CH₄⁹⁺ as a regular pentagon: a two-sided bound from Temple's inequality, with the next level bounded by Sturmians

An electron moves around these fixed nuclei, with positions (x, y, z) in bohr:
  1: charge 6 at (0.005, 0, 0)
  2: charge 1 at (−0.136, 0.194, 0)
  3: charge 1 at (−0.364, 0.12, 0)
  4: charge 1 at (−0.364, −0.12, 0)
  5: charge 1 at (−0.136, −0.194, 0)
E is the ground-state energy. In atomic units, without the constant repulsion between the nuclei, H = −∇²/2 + V, where V is the sum over the nuclei of −(charge)/(distance from the nucleus). Write Δ for ∇².
A variational calculation with many Gaussians gives E ≈ −30.873 (computed). It guides the search, but the proof does not rely on it. The task is to bound E from both sides, without a basis set. Proved bounds are rounded outwards at each step, and the window comes from the printed bounds.

Let E₁ be the next level among states that are even in y and z, as the lowest one is. On these states (H − E)(H − E₁) ≥ 0, as no level lies between. For a trial state with mean ⟨H⟩ < E₁ and variance σ² = ⟨H²⟩ − ⟨H⟩², that gives
  ⟨H⟩ − σ²/(E₁ − ⟨H⟩) ≤ E ≤ ⟨H⟩ (Temple's inequality).
E₁ may be replaced by a proved lower bound that is still above ⟨H⟩, but not by a variational estimate, which is too high. So first bound E₁ from below.

Let T = (k² − ∇²)/2. By the Birman–Schwinger principle, H has as many levels below −k²/2 as −kT⁻¹V has eigenvalues above k. For one nucleus of charge Z, that operator's eigenvalues are Z/n, and its eigenfunctions are the Sturmians of shell n, which are hydrogen-like orbitals that all have the exponent k. Keep the shells n ≤ N on each nucleus, and raise its other eigenvalues to Z/(N + 1). In the inner product ⟨f|T|g⟩, that gives
  −kT⁻¹V ≤ C + F,
where the number C is the sum of Z/(N + 1) over the nuclei, and F is the sum of Z(1/n − 1/(N + 1)) times the projection on each shell that is kept. F has finite rank, so its eigenvalues are those of a small matrix of the Sturmians' overlaps. These are polynomials times exponentials, such as (1 + kR) exp(−kR) for two 1s Sturmians a distance R apart. If C plus F's second largest eigenvalue on these states is at most k, then E₁ ≥ −k²/2. Each step tries one more shell on each group of nuclei, up to N = 3, and keeps the best if it gains enough. Here are the smallest such k, rounded up, as shells are added, where N is listed for the groups of nuclei {1}, {2, 5} and {3, 4}:
  N | size of the matrix | C | k | F's two largest eigenvalues | −k²/2, rounded down
  1, 1, 1 | 3 | 5.000 | 5.72 | 3.594, 0.717 | −16.4
  2, 1, 1 | 5 | 4.000 | 5.57 | 4.616, 1.568 | −15.6 (kept)
  1, 2, 1 | 6 | 4.667 | 5.58 | 3.905, 0.913 | −15.6
  1, 1, 2 | 6 | 4.667 | 5.6 | 3.845, 0.931 | −15.7
  3, 1, 1 | 9 | 3.500 | 5.56 | 5.117, 2.057 | −15.5
  2, 2, 1 | 8 | 3.667 | 5.44 | 4.930, 1.764 | −14.8
  2, 1, 2 | 8 | 3.667 | 5.4 | 4.886, 1.727 | −14.6 (kept)
One more step, not shown, raises the bound by less than 5% of its distance from the computed E, so it is not kept. At k = 5.4, the condition was verified in interval arithmetic, which proves E₁ ≥ −14.6.

Terms that are alike share a coefficient, and are written as sums:
  Σ is over all the nuclei
  Σ_A is over nucleus 1
  Σ_B is over nuclei 2 and 5
  Σ_C is over nuclei 3 and 4
  Σ_K is over the pairs (1, 2) and (1, 5), 0.24 apart
  Σ_L is over the pairs (2, 3) and (5, 4), 0.24 apart
  Σ_M is over the pair (3, 4), 0.24 apart
Inside a sum, a is the electron's distance from the first nucleus and b from the second. So |∇a| = 1 and Δa = 2/a, and c = ∇a·∇b is the cosine of the angle between the directions to the two nuclei. Also r² = x² + y² + z².

Now take ψ = P, with P a combination of Slater-like functions, so that Hψ = VP − ΔP/2. The variance is the mean square of Hψ/ψ − ⟨H⟩, the deviation of the local energy. The tables of regions show where that is large, but do not steer the search. Each round scans a fixed list of functions, with exponents and constants sized from the variational calculation, skipping any that are nearly combinations of those in use. Of the candidates that do not raise ⟨H⟩ too far, it keeps the one that gives the least σ². The others shown are sampled afterwards, favouring a low σ² or ⟨H⟩ but leaving out near-ties with the one kept. These rounds are only computed, and the last state is then treated rigorously.

Using the computed E, draw an exponent at random near 0.9√(−2E), and round it. Start with equal orbitals on all the nuclei, P = Σ(exp(−6.8a)).
Then ⟨H⟩ ≈ −25.0 and σ² ≈ 400. Temple's correction is about 400/10 ≈ 40.

Round 1. The variance comes from these regions:
  region | probability | share of σ² | mean deviation there
  within 0.1 of nucleus 1 | 3% | 13% | −36
  within 0.1 of nucleus 2 or 5 | 7% | 32% | 23
  within 0.1 of nucleus 3 or 4 | 7% | 39% | 31
  in between | 68% | 15% | −3
  over 0.3 from every nucleus | 15% | 1% | −2.6
Some of the candidates have these Laplacians:
  f = Σ_K(exp(−6.8a)/(0.5 + b)), Δf = Σ_K((−13.6/(a(0.5 + b)) + 46.24/(0.5 + b) − 2/(b(0.5 + b)²) + 13.6c/(0.5 + b)² + 2/(0.5 + b)³) exp(−6.8a)).
  f = Σ_A(exp(−6.8a)), Δf = Σ_A((46.24 − 13.6/a) exp(−6.8a)).
  f = Σ_L(ab exp(−5a − 5b)), Δf = Σ_L((2a/b + 2b/a − 10a(2 + c) − 10b(2 + c) + 2c + 50ab(1 + c)) exp(−5a − 5b)).
  f = Σ_K(exp(−10a − 10b)), Δf = Σ_K((−20/a − 20/b + 200 + 200c) exp(−10a − 10b)).
  f = Σ_B(a² exp(−10a)), Δf = Σ_B((6 − 60a + 100a²) exp(−10a)).
With the coefficients that minimize σ² for each of the 90 candidates, the results include:
  function | its coefficient | ⟨H⟩ | σ²
  Σ_K(exp(−6.8a)/(0.5 + b)) | 6.9 | −30.68 | 32.6
  Σ_A(exp(−6.8a)) | 17 | −30.67 | 20.7
  Σ_L(ab exp(−5a − 5b)) | 67 | −24.87 | 128
  Σ_K(exp(−10a − 10b)) | −1.1 | −24.61 | 390
  Σ_B(a² exp(−10a)) | 77 | −25.46 | 188
Keep Σ_A(exp(−6.8a)). Rounded, P = Σ(exp(−6.8a)) + 20 Σ_A(exp(−6.8a)).
Then ⟨H⟩ ≈ −30.7 and σ² ≈ 21. Temple's correction is about 21/16 ≈ 1.3.

Round 2. The variance comes from these regions:
  region | probability | share of σ² | mean deviation there
  within 0.1 of nucleus 1 | 14% | 51% | 4
  within 0.1 of nucleus 2 or 5 | 4% | 6% | −5
  within 0.1 of nucleus 3 or 4 | 1% | 10% | 6
  in between | 67% | 29% | −1.1
  over 0.3 from every nucleus | 14% | 4% | 2.0
Some of the candidates have these Laplacians:
  f = y² exp(−10√(0.05 + r²)), Δf = (2 + 100r²y²/(0.05 + r²) + 10r²y²/((0.05 + r²)√(0.05 + r²)) − 70y²/√(0.05 + r²)) exp(−10√(0.05 + r²)).
  f = Σ_L((a² − b²) exp(−20a)), Δf = Σ_L((−120a + 40b²/a + 400a² − 400b² + 80bc) exp(−20a)).
  f = x exp(−6.8√(0.1 + r²))/(0.1 + r²), Δf = (−34x/((0.1 + r²)√(0.1 + r²)) − 10x/(0.1 + r²)² + 46.24r²x/(0.1 + r²)² + 34r²x/((0.1 + r²)²√(0.1 + r²)) + 8r²x/(0.1 + r²)³) exp(−6.8√(0.1 + r²)).
  f = Σ_K(exp(−6.8a − 3.4b)), Δf = Σ_K((−13.6/a − 6.8/b + 11.56(5 + 4c)) exp(−6.8a − 3.4b)).
  f = Σ_K((a − b) exp(−6.8a)), Δf = Σ_K((2/a − 13.6(a − b)/a − 2/b + 13.6(c − 1) + 46.24(a − b)) exp(−6.8a)).
  f = exp(−10√(0.05 + r²)), Δf = (100r²/(0.05 + r²) + 10r²/((0.05 + r²)√(0.05 + r²)) − 30/√(0.05 + r²)) exp(−10√(0.05 + r²)).
  f = Σ_K(b exp(−6.8a)), Δf = Σ_K((2/b − 13.6b/a + 46.24b − 13.6c) exp(−6.8a)).
With the coefficients that minimize σ² for each of the 89 candidates, the results include:
  function | its coefficient | ⟨H⟩ | σ²
  y² exp(−10√(0.05 + r²)) | no gain (meaning under about 1%)
  Σ_L((a² − b²) exp(−20a)) | 1.7 | −30.67 | 20.4
  x exp(−6.8√(0.1 + r²))/(0.1 + r²) | −6.3 | −30.79 | 15.5
  Σ_K(exp(−6.8a − 3.4b)) | 1.8 | −30.72 | 19.9
  Σ_K((a − b) exp(−6.8a)) | 13 | −30.76 | 4.04
  exp(−10√(0.05 + r²)) | 22 | −30.69 | 8.51
  Σ_K(b exp(−6.8a)) | −2.6 | −30.73 | 20.0
Keep Σ_K((a − b) exp(−6.8a)). Rounded, P = Σ(exp(−6.8a)) + 36 Σ_A(exp(−6.8a)) + 13 Σ_K((a − b) exp(−6.8a)).
Then ⟨H⟩ ≈ −30.76 and σ² ≈ 4.1. Temple's correction is about 4.1/16 ≈ 0.26.

Round 3. The variance comes from these regions:
  region | probability | share of σ² | mean deviation there
  within 0.1 of nucleus 1 | 13% | 8% | −0.2
  within 0.1 of nucleus 2 or 5 | 4% | 8% | −2.4
  within 0.1 of nucleus 3 or 4 | 1% | 9% | −1
  in between | 67% | 53% | −0.3
  over 0.3 from every nucleus | 15% | 22% | 2.3
Some of the candidates have these Laplacians:
  f = z² exp(−6.8√(0.1 + r²))/(0.1 + r²), Δf = (2/(0.1 + r²) − 47.6z²/((0.1 + r²)√(0.1 + r²)) − 14z²/(0.1 + r²)² + 46.24r²z²/(0.1 + r²)² + 34r²z²/((0.1 + r²)²√(0.1 + r²)) + 8r²z²/(0.1 + r²)³) exp(−6.8√(0.1 + r²)).
  f = x exp(−10√(0.1 + r²)), Δf = (100r²x/(0.1 + r²) + 10r²x/((0.1 + r²)√(0.1 + r²)) − 50x/√(0.1 + r²)) exp(−10√(0.1 + r²)).
  f = x² exp(−6.8√(0.05 + r²))/(0.05 + r²), Δf = (2/(0.05 + r²) − 47.6x²/((0.05 + r²)√(0.05 + r²)) − 14x²/(0.05 + r²)² + 46.24r²x²/(0.05 + r²)² + 34r²x²/((0.05 + r²)²√(0.05 + r²)) + 8r²x²/(0.05 + r²)³) exp(−6.8√(0.05 + r²)).
  f = Σ_A(exp(−6.8a)/(0.5 + a)), Δf = Σ_A((−13.6/(a(0.5 + a)) + 46.24/(0.5 + a) − 2/(a(0.5 + a)²) + 13.6/(0.5 + a)² + 2/(0.5 + a)³) exp(−6.8a)).
With the coefficients that minimize σ² for each of the 88 candidates, the results include:
  function | its coefficient | ⟨H⟩ | σ²
  z² exp(−6.8√(0.1 + r²))/(0.1 + r²) | −8.4 | −30.771 | 3.75
  x exp(−10√(0.1 + r²)) | −170 | −30.836 | 1.85
  x² exp(−6.8√(0.05 + r²))/(0.05 + r²) | 2.7 | −30.755 | 3.89
  Σ_A(exp(−6.8a)/(0.5 + a)) | 4.4 | −30.814 | 2.95
Keep x exp(−10√(0.1 + r²)). Rounded, P = Σ(exp(−6.8a)) + 37 Σ_A(exp(−6.8a)) + 12 Σ_K((a − b) exp(−6.8a)) − 170x exp(−10√(0.1 + r²)).
Then ⟨H⟩ ≈ −30.84 and σ² ≈ 1.9. Temple's correction is about 1.9/16 ≈ 0.12.

Round 4. The variance comes from these regions:
  region | probability | share of σ² | mean deviation there
  within 0.1 of nucleus 1 | 13% | 4% | 0.6
  within 0.1 of nucleus 2 or 5 | 5% | 12% | −1.9
  within 0.1 of nucleus 3 or 4 | 1% | 12% | −0.4
  in between | 68% | 45% | −0.3
  over 0.3 from every nucleus | 13% | 27% | 1.5
Some of the candidates have these Laplacians:
  f = Σ_L(exp(−5a − 5b)), Δf = Σ_L((−10/a − 10/b + 50 + 50c) exp(−5a − 5b)).
  f = Σ_M(b² exp(−6.8a) + a² exp(−6.8b)), Δf = Σ_M((6 − 13.6b²/a + 46.24b² − 27.2bc) exp(−6.8a) + (6 − 13.6a²/b + 46.24a² − 27.2ac) exp(−6.8b)).
  f = Σ_L((a + b) exp(−3.4a − 3.4b)), Δf = Σ_L((2/a − 6.8(a + b)/a + 2/b − 6.8(a + b)/b − 13.6(1 + c) + 23.12(1 + c)(a + b)) exp(−3.4a − 3.4b)).
  f = Σ_A(a exp(−10a)), Δf = Σ_A((2/a − 40 + 100a) exp(−10a)).
  f = r² exp(−6.8√(0.1 + r²)), Δf = (6 + 46.24r⁴/(0.1 + r²) + 6.8r⁴/((0.1 + r²)√(0.1 + r²)) − 47.6r²/√(0.1 + r²)) exp(−6.8√(0.1 + r²)).
With the coefficients that minimize σ² for each of the 87 candidates, the results include:
  function | its coefficient | ⟨H⟩ | σ²
  Σ_L(exp(−5a − 5b)) | 4.5 | −30.849 | 1.38
  Σ_M(b² exp(−6.8a) + a² exp(−6.8b)) | −4.3 | −30.852 | 1.32
  Σ_L((a + b) exp(−3.4a − 3.4b)) | −1.3 | −30.848 | 1.66
  Σ_A(a exp(−10a)) | no gain
  r² exp(−6.8√(0.1 + r²)) | −25 | −30.859 | 1.39
Keep Σ_M(b² exp(−6.8a) + a² exp(−6.8b)). Rounded, P = Σ(exp(−6.8a)) + 32 Σ_A(exp(−6.8a)) + 11 Σ_K((a − b) exp(−6.8a)) − 150x exp(−10√(0.1 + r²)) − 4 Σ_M(b² exp(−6.8a) + a² exp(−6.8b)).
Then ⟨H⟩ ≈ −30.852 and σ² ≈ 1.3. Temple's correction is about 1.3/16 ≈ 0.081.

Round 5. The variance comes from these regions:
  region | probability | share of σ² | mean deviation there
  within 0.1 of nucleus 1 | 13% | 9% | 0.3
  within 0.1 of nucleus 2 or 5 | 5% | 6% | −0.9
  within 0.1 of nucleus 3 or 4 | 1% | 12% | 0.2
  in between | 68% | 49% | −0.2
  over 0.3 from every nucleus | 13% | 24% | 1.0
Some of the candidates have these Laplacians:
  f = Σ_L((b² − a²) exp(−10b)), Δf = Σ_L((20a²/b − 60b − 100a² + 40ac + 100b²) exp(−10b)).
  f = y² exp(−6.8√(0.05 + r²))/(0.05 + r²), Δf = (2/(0.05 + r²) − 47.6y²/((0.05 + r²)√(0.05 + r²)) − 14y²/(0.05 + r²)² + 46.24r²y²/(0.05 + r²)² + 34r²y²/((0.05 + r²)²√(0.05 + r²)) + 8r²y²/(0.05 + r²)³) exp(−6.8√(0.05 + r²)).
  f = Σ_A(a exp(−6.8a)), Δf = Σ_A((2/a − 27.2 + 46.24a) exp(−6.8a)).
  f = Σ_L(b² exp(−6.8a)), Δf = Σ_L((6 − 13.6b²/a + 46.24b² − 27.2bc) exp(−6.8a)).
With the coefficients that minimize σ² for each of the 86 candidates, the results include:
  function | its coefficient | ⟨H⟩ | σ²
  Σ_L((b² − a²) exp(−10b)) | 3.8 | −30.854 | 0.961
  y² exp(−6.8√(0.05 + r²))/(0.05 + r²) | no gain
  x² exp(−6.8√(0.05 + r²))/(0.05 + r²) | 4.7 | −30.856 | 0.846
  Σ_A(a exp(−6.8a)) | no gain
  Σ_L(b² exp(−6.8a)) | −2.9 | −30.860 | 1.13
  Σ_A(a exp(−10a)) | no gain
Keep x² exp(−6.8√(0.05 + r²))/(0.05 + r²). Rounded, P = Σ(exp(−6.8a)) + 34 Σ_A(exp(−6.8a)) + 11 Σ_K((a − b) exp(−6.8a)) − 170x exp(−10√(0.1 + r²)) − 4 Σ_M(b² exp(−6.8a) + a² exp(−6.8b)) + 5x² exp(−6.8√(0.05 + r²))/(0.05 + r²).
Then ⟨H⟩ ≈ −30.855 and σ² ≈ 0.85. Temple's correction is about 0.85/16 ≈ 0.053.

Round 6. The variance comes from these regions:
  region | probability | share of σ² | mean deviation there
  within 0.1 of nucleus 1 | 13% | 3% | 0.11
  within 0.1 of nucleus 2 or 5 | 5% | 11% | −1.3
  within 0.1 of nucleus 3 or 4 | 1% | 12% | 0.1
  in between | 68% | 38% | −0.2
  over 0.3 from every nucleus | 13% | 36% | 1.2
Some of the candidates have these Laplacians:
  f = Σ_L((a² − b²) exp(−10a)), Δf = Σ_L((−60a + 20b²/a + 100a² − 100b² + 40bc) exp(−10a)).
  f = Σ_C(a² exp(−6.8a)), Δf = Σ_C((6 − 40.8a + 46.24a²) exp(−6.8a)).
  f = Σ_L(exp(−6.8a)/(0.2 + b)), Δf = Σ_L((−13.6/(a(0.2 + b)) + 46.24/(0.2 + b) − 2/(b(0.2 + b)²) + 13.6c/(0.2 + b)² + 2/(0.2 + b)³) exp(−6.8a)).
With the coefficients that minimize σ² for each of the 85 candidates, the results include:
  function | its coefficient | ⟨H⟩ | σ²
  Σ_L((b² − a²) exp(−10b)) | 3.3 | −30.857 | 0.624
  Σ_L((a² − b²) exp(−10a)) | −1.0 | −30.856 | 0.833
  Σ_C(a² exp(−6.8a)) | −2.1 | −30.857 | 0.821
  r² exp(−6.8√(0.1 + r²)) | −22 | −30.868 | 0.551
  Σ_L(exp(−6.8a)/(0.2 + b)) | 0.25 | −30.858 | 0.657
  Σ_L(b² exp(−6.8a)) | −2.1 | −30.861 | 0.760
Keep r² exp(−6.8√(0.1 + r²)). Rounded, P = Σ(exp(−6.8a)) + 35 Σ_A(exp(−6.8a)) + 11.4 Σ_K((a − b) exp(−6.8a)) − 170x exp(−10√(0.1 + r²)) − 2 Σ_M(b² exp(−6.8a) + a² exp(−6.8b)) + 6x² exp(−6.8√(0.05 + r²))/(0.05 + r²) − 22r² exp(−6.8√(0.1 + r²)).
Then ⟨H⟩ ≈ −30.868 and σ² ≈ 0.57. Temple's correction is about 0.57/16 ≈ 0.036.

Round 7. The variance comes from these regions:
  region | probability | share of σ² | mean deviation there
  within 0.1 of nucleus 1 | 13% | 6% | 0.2
  within 0.1 of nucleus 2 or 5 | 5% | 16% | −1.2
  within 0.1 of nucleus 3 or 4 | 1% | 25% | 0.3
  in between | 69% | 43% | within ±0.05
  over 0.3 from every nucleus | 12% | 10% | 0.4
Some of the candidates have these Laplacians:
  f = Σ_L(exp(−6.8a − 3.4b)), Δf = Σ_L((−13.6/a − 6.8/b + 11.56(5 + 4c)) exp(−6.8a − 3.4b)).
  f = Σ_A(a² exp(−20a)), Δf = Σ_A((6 − 120a + 400a²) exp(−20a)).
  f = Σ_M(ab exp(−3.4a − 3.4b)), Δf = Σ_M((2a/b + 2b/a − 6.8a(2 + c) − 6.8b(2 + c) + 2c + 23.12ab(1 + c)) exp(−3.4a − 3.4b)).
With the coefficients that minimize σ² for each of the 84 candidates, the results include:
  function | its coefficient | ⟨H⟩ | σ²
  Σ_L(exp(−6.8a)/(0.2 + b)) | 0.24 | −30.8695 | 0.374
  Σ_L((b² − a²) exp(−10b)) | 3.7 | −30.8700 | 0.276
  Σ_L(exp(−6.8a − 3.4b)) | 1.2 | −30.8698 | 0.353
  Σ_A(a² exp(−20a)) | no gain
  Σ_M(ab exp(−3.4a − 3.4b)) | 6.4 | −30.8679 | 0.481
Keep Σ_L((b² − a²) exp(−10b)). Rounded, P = Σ(exp(−6.8a)) + 29 Σ_A(exp(−6.8a)) + 9 Σ_K((a − b) exp(−6.8a)) − 140x exp(−10√(0.1 + r²)) − 2 Σ_M(b² exp(−6.8a) + a² exp(−6.8b)) + 4.2x² exp(−6.8√(0.05 + r²))/(0.05 + r²) − 20r² exp(−6.8√(0.1 + r²)) + 3.7 Σ_L((b² − a²) exp(−10b)).
Then ⟨H⟩ ≈ −30.870 and σ² ≈ 0.28. Temple's correction is about 0.28/16 ≈ 0.018.
One more round still finds a gain, but only seven rounds were planned, so stop here.

For the last state kept, integration with interval arithmetic on boxes, with separate bounds at the nuclei and far away, gives −30.8715 ≤ ⟨H⟩ ≤ −30.8684 and σ² ≤ 0.287. Temple's correction is at most 0.287/16.2 ≤ 0.0178, which proves −30.8893 ≤ E ≤ −30.8684, a window of 0.021.